Four particles with a power-law potential: the lowest level of each permutation symmetry

Four particles of equal mass move in the three-dimensional continuum at zero total momentum, with H = Σpᵢ²/2m + Σv(rᵢⱼ) over 6 pairs and v(r) = r^(5/2). Units are ħ = m = 1. Functions of their positions are sorted by Young diagrams, from the symmetric [4] to the antisymmetric [1,1,1,1]. Bound the bottom E of the spectrum for each diagram. Which orderings follow?

Bounds and ranges are rounded outwards (lower ends down, upper ends up). Gaps come from the printed numbers.

Pairs. At zero total momentum H is the sum over pairs of ap² + v with a = 2/4 (Hall–Post), so an even pair is above that operator's lowest even level, and an odd pair above its lowest odd one. These are at least 2.205 and 3.836. On average, even pairs outnumber odd ones by the diagram's content, Σ(column − row).
Stars. H is also half the sum, over each choice of a central particle, of the others moving independently around it in ap² + v with a = 1/3 (Lévy-Leblond). They must fill its levels as if each column of the diagram were one kind of fermion. Let Fₙ be the sum of the lowest n states; labels such as 1p count the levels within a partial wave. A column of length n then contributes [(4 − n)Fₙ + nFₙ₋₁]/2. The lowest states are at or above 1.761 (1s) and 3.062 (1p ×3).
diagram | content | even, odd pairs | pairs: E ≥
[4] | 6 | 6, 0 | 13.23
[3,1] | 2 | 4, 2 | 16.49
[2,2] | 0 | 3, 3 | 18.12
[2,1,1] | −2 | 2, 4 | 19.75
[1,1,1,1] | −6 | 0, 6 | 23.01
Stars beat pairs for none of these; for [1,1,1,1] they give 2 F₃ ≥ 15.77.

Upper bounds come from one determinant for each column, a product that has exactly that symmetry because the columns fill nested sets of oscillator orbitals, the lowest being exp(−r²/2s), filled in the order x, y, z, xx, xy, xz, yy, …. With Q quanta, their internal kinetic energy is (Q + 4.5)/2s, and their potential energy is a sum of Talmi integrals Iₖ, the means of v in the densities r²ᵏ exp(−r²/2s). As v is convex in r², any tangent α + λr² lies below it, and that solvable problem bounds E from the same side (envelope theory). The gap to the best lower bound is relative to the trial state's kinetic energy.
diagram | Q | ⟨V⟩ | s | E ≤ | envelope: E ≥ | gap
[4] | 0 | 6I₀ | 0.306 | 13.25 | 12.73 | 0.27%
[3,1] | 1 | 4I₀ + 2I₁ | 0.3 | 16.52 | 15.91 | 0.33%
[2,2] | 2 | (11/4)I₀ + (5/2)I₁ + (3/4)I₂ | 0.295 | 19.84 | 19.15 | 6.3%
[2,1,1] | 2 | 2I₀ + 4I₁ | 0.296 | 19.78 | 19.15 | 0.27%
[1,1,1,1] | 3 | 6I₁ | 0.293 | 23.04 | 22.45 | 0.23%

What follows. The bounds order 9 of the 10 pairs of diagrams, through chains of these steps: [4] is below [3,1]; [3,1] is below [2,2] and [2,1,1]; [2,2] and [2,1,1] are below [1,1,1,1]. The step from [4] to [3,1] costs between 3.240 and 3.290.